Which excitation classes a density-matrix bound needs: fluoroacetylene (HCCF) with C2–F at 2.2 Å, (8e, 8o)

The model geometry is linear, with these bond lengths in Å: C1–C2 1.20; C2–F 1.27; C1–H 1.07. From there C2–F is set to 2.2 Å, the pieces moving rigidly. H is the Coulomb Hamiltonian of 8 electrons in the 8 natural orbitals of a ¹A₁ CASSCF/STO-3G solution, with 7 inner orbitals (5 a₁, 1 b₁, 1 b₂) kept full. This finite model is defined by its integrals in double precision, and its lower bounds say nothing about the continuum.

Orbitals (C2v labels; main atomic weights):
1 (a₁): σ(C1–C2); C2 2s 35%, C1 2p 28%, C1 2s 22%
2 (b₁), 3 (b₂): π(C1–C2); C1 2p 51%, C2 2p 49%
4 (a₁): σ(C2–F); F 2p 52%, C2 2p 29%
5 (a₁): σ*(C2–F); F 2p 48%, C2 2p 29%
6 (b₁), 7 (b₂): π*(C1–C2); C2 2p 51%, C1 2p 49%
8 (a₁): σ*(C1–C2); C1 2s 41%, C2 2p 24%, C2 2s 22%

The determinant Φ with occupations |22220000⟩ lies at −173.0247 hartree. E is H's lowest singlet eigenvalue, in millihartree (mEh) from there, and −E will be called the correlation energy. If operators are sorted by whether each index is filled or empty in Φ, which classes tighten the lower bound?

Energy bounds are rounded outwards (lower ones down, upper ones up). The gaps and percentages that follow come from the printed numbers.

⟨H⟩ is linear in the one- and two-electron density matrices (the moments), so its minimum under conditions that every state obeys is a lower bound, here certified in interval arithmetic. The minimizing moments are called the optimum. With annihilators a, occupations n = a†a and their total N, ⟨B†B⟩ ≥ 0 for any linear combination B of monomials aa (D), a†a† (Q) or a†a (G). For aaa (T1) or a†aa (T2), the three-electron terms cancel in ⟨B†B + BB†⟩ ≥ 0. The moments are spin-invariant, and obey the sum rules ⟨X(N − 8)⟩ = ⟨XS_z⟩ = 0 for X = 1 or a†a.

Full CI (492 ¹A₁ functions) gives a state Ψ with the leading weights |22220000⟩ 0.672, |22202000⟩ 0.217, |21120110⟩ 0.016, |20220200⟩ 0.016, |22020020⟩ 0.016, |21211100⟩ 0.011 and occupations 1.980, 1.907, 1.907, 1.498, 0.506, 0.093, 0.093, 0.017. Ψ proves E ≤ −297.926 and is numerically exact, so a lower bound's gap to that is its own slack. DQG gives E ≥ −326.2 in 0.09 s, a gap of 28.274 mEh, or 9.5% of the correlation energy.

Write o for an annihilator on the filled orbitals 1, 2, 3 and 4, and v for one on the empty 5, 6, 7 and 8. The column Φ has ⟨B†B⟩, or ⟨B†B + BB†⟩, in Φ for a monomial B on distinct spin orbitals. Moments are uncertified. Barring one class of monomials from the B of DQG gives:
class | monomials | Φ | E ≥ without it | factor on the gap
oo (D) | C(8,2) = 28 | 1 | −333.5 | ×1.26
ov (D) | 8×8 = 64 | 0 | −335.5 | ×1.33
vv (D) | C(8,2) = 28 | 0 | −335.7 | ×1.34
o†o† (Q) | C(8,2) = 28 | 0 | −337.8 | ×1.41
o†v† (Q) | 8×8 = 64 | 0 | −332.1 | ×1.21
v†v† (Q) | C(8,2) = 28 | 1 | −334.1 | ×1.28
o†o (G) | 8×8 = 64 | 0 | −538 | ×8.49
o†v (G) | 8×8 = 64 | 0 | −1126 | ×29.3
v†o (G) | 8×8 = 64 | 1 | −1117 | ×29.0
v†v (G) | 8×8 = 64 | 0 | −567 | ×9.52

Without vv, the optimum violates D, for example on orbitals 4 [σ(C2–F)], 5 [σ*(C2–F)] and 6, 7 [π*(C1–C2)]. Take B₁ = a₅↓a₄↑, B₂ = a₆↓a₆↑ and B₃ = a₇↓a₇↑.
rounded mean of | Ψ | optimum
B₁†B₁ = n₄↑n₅↓ | 0.007 | 0.068
B₂†B₂ = n₆↑n₆↓ | 0.025 | 0.034
B₃†B₃ = n₇↑n₇↓ | 0.025 | 0.034
B₁†B₂ = a†₄↑a†₅↓a₆↓a₆↑ | 0.000 | −0.044
B₁†B₃ = a†₄↑a†₅↓a₇↓a₇↑ | 0.000 | −0.044
B₂†B₃ = a†₆↑a†₆↓a₇↓a₇↑ | 0.005 | −0.009
For B = B₁ + B₂ + B₃, the last column gives ⟨B†B⟩ = 0.068 + 0.034 + 0.034 − 2×0.044 − 2×0.044 − 2×0.009 = −0.058, against 0.067 in Ψ.

Without o†o†, the optimum violates Q, for example on orbitals 2, 3 [π(C1–C2)]. Take B₁ = a†₂↑a†₂↓ and B₂ = a†₃↑a†₃↓.
rounded mean of | Ψ | optimum
B₁†B₁ = (1−n₂↑)(1−n₂↓) = 1 − n₂↑ − n₂↓ + n₂↑n₂↓ | 0.025 | −0.004
B₂†B₂ = (1−n₃↑)(1−n₃↓) = 1 − n₃↑ − n₃↓ + n₃↑n₃↓ | 0.025 | −0.004
B₁†B₂ = a₂↓a₂↑a†₃↑a†₃↓ = a†₃↑a†₃↓a₂↓a₂↑ | 0.005 | −0.055
The last column's −0.004 for B₁ is already impossible, and the cross term makes it worse. For B = B₁ + B₂, ⟨B†B⟩ = −0.004 − 0.004 − 2×0.055 = −0.118, against 0.060 in Ψ.

Without o†v, the optimum violates G, for example on orbitals 2, 3 [π(C1–C2)] and 6, 7 [π*(C1–C2)]. Take B₁ = a†₆↓a₂↓, B₂ = a†₃↓a₇↓ and B₃ = a†₂↑a₆↑.
rounded mean of | Ψ | optimum
B₁†B₁ = n₂↓(1−n₆↓) = n₂↓ − n₂↓n₆↓ | 0.946 | 0.791
B₂†B₂ = (1−n₃↓)n₇↓ = n₇↓ − n₃↓n₇↓ | 0.039 | 0.199
B₃†B₃ = (1−n₂↑)n₆↑ = n₆↑ − n₂↑n₆↑ | 0.039 | 0.199
B₁†B₂ = a†₂↓a₆↓a†₃↓a₇↓ = a†₂↓a†₃↓a₇↓a₆↓ | −0.041 | −0.399
B₁†B₃ = a†₂↓a₆↓a†₂↑a₆↑ = a†₂↑a†₂↓a₆↓a₆↑ | −0.149 | −0.394
B₂†B₃ = a†₇↓a₃↓a†₂↑a₆↑ = −a†₂↑a†₇↓a₆↑a₃↓ | 0.012 | −0.005
For B = B₁ + B₂ + B₃, the last column gives ⟨B†B⟩ = 0.791 + 0.199 + 0.199 − 2×0.399 − 2×0.394 − 2×0.005 = −0.407, against 0.668 in Ψ.

Now add one three-index class to DQG. An eigenvalue is the least value of a condition's mean square over B with coefficients of norm 1, here at the DQG optimum (– if above −10⁻⁵).
class | monomials | Φ | eigenvalue | E ≥ | gap closed
ooo (T1) | C(8,3) = 56 | 1 | – | −326.2 | 0%
oov (T1) | C(8,2)×8 = 224 | 0 | −0.014 | −321.3 | 17%
ovv (T1) | 8×C(8,2) = 224 | 0 | −0.014 | −323.3 | 10%
vvv (T1) | C(8,3) = 56 | 1 | – | −326.2 | 0%
o†oo (T2) | 8×C(8,2) = 224 | 0 | −0.0026 | −326.1 | 0.4%
o†ov (T2) | 8×8×8 = 512 | 0 | −0.010 | −323.6 | 9.2%
o†vv (T2) | 8×C(8,2) = 224 | 1 | – | −326.2 | 0%
v†oo (T2) | 8×C(8,2) = 224 | 1 | – | −326.2 | 0%
v†ov (T2) | 8×8×8 = 512 | 0 | −0.012 | −320.9 | 19%
v†vv (T2) | 8×C(8,2) = 224 | 0 | −0.0017 | −326.0 | 0.7%

Within v†ov, the DQG optimum violates T2, for example on orbitals 3 [π(C1–C2)] and 6, 7 [π*(C1–C2)]. Take B₁ = a†₆↓a₇↓a₃↑ and B₂ = a†₆↑a₇↑a₃↑ (braces are anticommutators).
rounded mean of | Ψ | DQG
{B₁†, B₁} = n₃↑(1−n₆↓)n₇↓ + (1−n₃↑)n₆↓(1−n₇↓) = n₆↓ − n₃↑n₆↓ + n₃↑n₇↓ − n₆↓n₇↓ | 0.021 | 0.013
{B₂†, B₂} = n₃↑(1−n₆↑)n₇↑ + (1−n₃↑)n₆↑(1−n₇↑) | 0.010 | −0.002
{B₁†, B₂} = −[n₃↑ + (1−n₃↑)]a†₆↑a†₇↓a₇↑a₆↓ = −a†₆↑a†₇↓a₇↑a₆↓ | 0.008 | 0.009
The last column's −0.002 for B₂ is already impossible, and the cross term makes it worse. For B = B₁ − 2B₂, ⟨B†B + BB†⟩ = 0.013 − 4×0.002 − 4×0.009 = −0.031, against 0.029 in Ψ. Alone, this 2×2 block gives E ≥ −325.9, closing 1.1% of the gap.

Two classes in the same B also bring their cross terms. The best six of the 21 pairs within T1 or T2:
pair | their separate shares | E ≥ | gap closed
oov with ovv | 17% and 10% | −314.44 | 42%
o†ov with v†ov | 9.2% and 19% | −315.97 | 36%
o†ov with v†vv | 9.2% and 0.7% | −317.00 | 33%
o†oo with v†ov | 0.4% and 19% | −317.88 | 29%
oov with vvv | 17% and 0% | −319.1 | 25%
o†vv with v†ov | 0% and 19% | −319.1 | 25%

Across oov and ovv, the DQG optimum violates T1, for example on orbitals 2 [π(C1–C2)], 4 [σ(C2–F)], 5 [σ*(C2–F)] and 6 [π*(C1–C2)]. Take B₁ = a₅↑a₂↓a₂↑, B₂ = a₆↑a₅↑a₂↓ and B₃ = a₆↑a₄↓a₂↑.
rounded mean of | Ψ | DQG
{B₁†, B₁} = n₂↑n₂↓n₅↑ + (1−n₂↑)(1−n₂↓)(1−n₅↑) = 1 − n₂↑ − n₂↓ − n₅↑ + n₂↑n₂↓ + n₂↑n₅↑ + n₂↓n₅↑ | 0.250 | 0.253
{B₂†, B₂} = n₂↓n₅↑n₆↑ + (1−n₂↓)(1−n₅↑)(1−n₆↑) | 0.013 | 0.029
{B₃†, B₃} = n₂↑n₄↓n₆↑ + (1−n₂↑)(1−n₄↓)(1−n₆↑) | 0.012 | 0.009
{B₁†, B₂} = [n₂↓n₅↑ − (1−n₂↓)(1−n₅↑)]a†₂↑a₆↑ = −(1 − n₂↓ − n₅↑)a†₂↑a₆↑ | 0.000 | 0.001
{B₁†, B₃} = [n₂↑ + (1−n₂↑)]a†₂↓a†₅↑a₆↑a₄↓ = a†₂↓a†₅↑a₆↑a₄↓ | −0.041 | −0.051
{B₂†, B₃} = [n₆↑ + (1−n₆↑)]a†₂↓a†₅↑a₄↓a₂↑ = a†₂↓a†₅↑a₄↓a₂↑ | 0.000 | 0.015
For B = B₁ − 2B₂ + 4B₃, the last column gives ⟨B†B + BB†⟩ = 0.253 + 4×0.029 + 16×0.009 − 4×0.001 − 8×0.051 − 16×0.015 = −0.139, against 0.166 in Ψ. Alone, this 3×3 block gives E ≥ −326.0, closing 0.7% of the gap.

Across o†ov and v†ov, the DQG optimum violates T2, for example on orbitals 2 [π(C1–C2)], 4 [σ(C2–F)], 5 [σ*(C2–F)] and 6 [π*(C1–C2)]. Take B₁ = a†₂↓a₆↑a₄↑, B₂ = a†₅↓a₅↑a₄↑ and B₃ = a†₄↓a₅↑a₄↑.
rounded mean of | Ψ | DQG
{B₁†, B₁} = (1−n₂↓)n₄↑n₆↑ + n₂↓(1−n₄↑)(1−n₆↑) = n₂↓ − n₂↓n₄↑ − n₂↓n₆↑ + n₄↑n₆↑ | 0.252 | 0.228
{B₂†, B₂} = n₄↑n₅↑(1−n₅↓) + (1−n₄↑)(1−n₅↑)n₅↓ | 0.018 | 0.050
{B₃†, B₃} = n₄↑(1−n₄↓)n₅↑ + (1−n₄↑)n₄↓(1−n₅↑) | 0.017 | 0.011
{B₁†, B₂} = −[n₄↑ + (1−n₄↑)]a†₅↓a†₆↑a₅↑a₂↓ = −a†₅↓a†₆↑a₅↑a₂↓ | 0.000 | 0.008
{B₁†, B₃} = −[n₄↑ + (1−n₄↑)]a†₄↓a†₆↑a₅↑a₂↓ = −a†₄↓a†₆↑a₅↑a₂↓ | 0.041 | 0.051
{B₂†, B₃} = −[n₄↑n₅↑ − (1−n₄↑)(1−n₅↑)]a†₄↓a₅↓ = (1 − n₄↑ − n₅↑)a†₄↓a₅↓ | −0.002 | −0.019
For B = B₁ − B₂ − 3B₃, the last column gives ⟨B†B + BB†⟩ = 0.228 + 0.050 + 9×0.011 − 2×0.008 − 6×0.051 − 6×0.019 = −0.059, against 0.165 in Ψ. Alone, this 3×3 block gives E ≥ −326.0, closing 0.7% of the gap.

From the best pair, classes are added according to the eigenvalue that they expose at the last optimum.
added | eigenvalue | spin-adapted operators | E ≥ | gap over −E | DQG gap closed | seconds
oov, ovv | −0.019 | 176 | −314.44 | 5.5% | 42% | 0.3
vvv | −0.0055 | 200 | −310.21 | 4.1% | 57% | 0.2
o†ov | −0.0024 | 392 | −309.55 | 3.9% | 59% | 0.3
ooo | −0.0021 | 416 | −308.45 | 3.5% | 63% | 0.3
v†vv | −0.0011 | 504 | −307.73 | 3.3% | 65% | 0.4
v†oo | −0.0014 | 592 | −305.54 | 2.6% | 73% | 0.4
v†ov | −0.0011 | 784 | −303.59 | 1.9% | 80% | 0.8
o†oo | −0.0011 | 872 | −301.40 | 1.2% | 88% | 1.2
o†vv | −0.00069 | 960 | −299.840 | 0.64% | 93% | 1.2

With 18% of the operators, oov and ovv bring 45% of what all of T1 and T2 bring.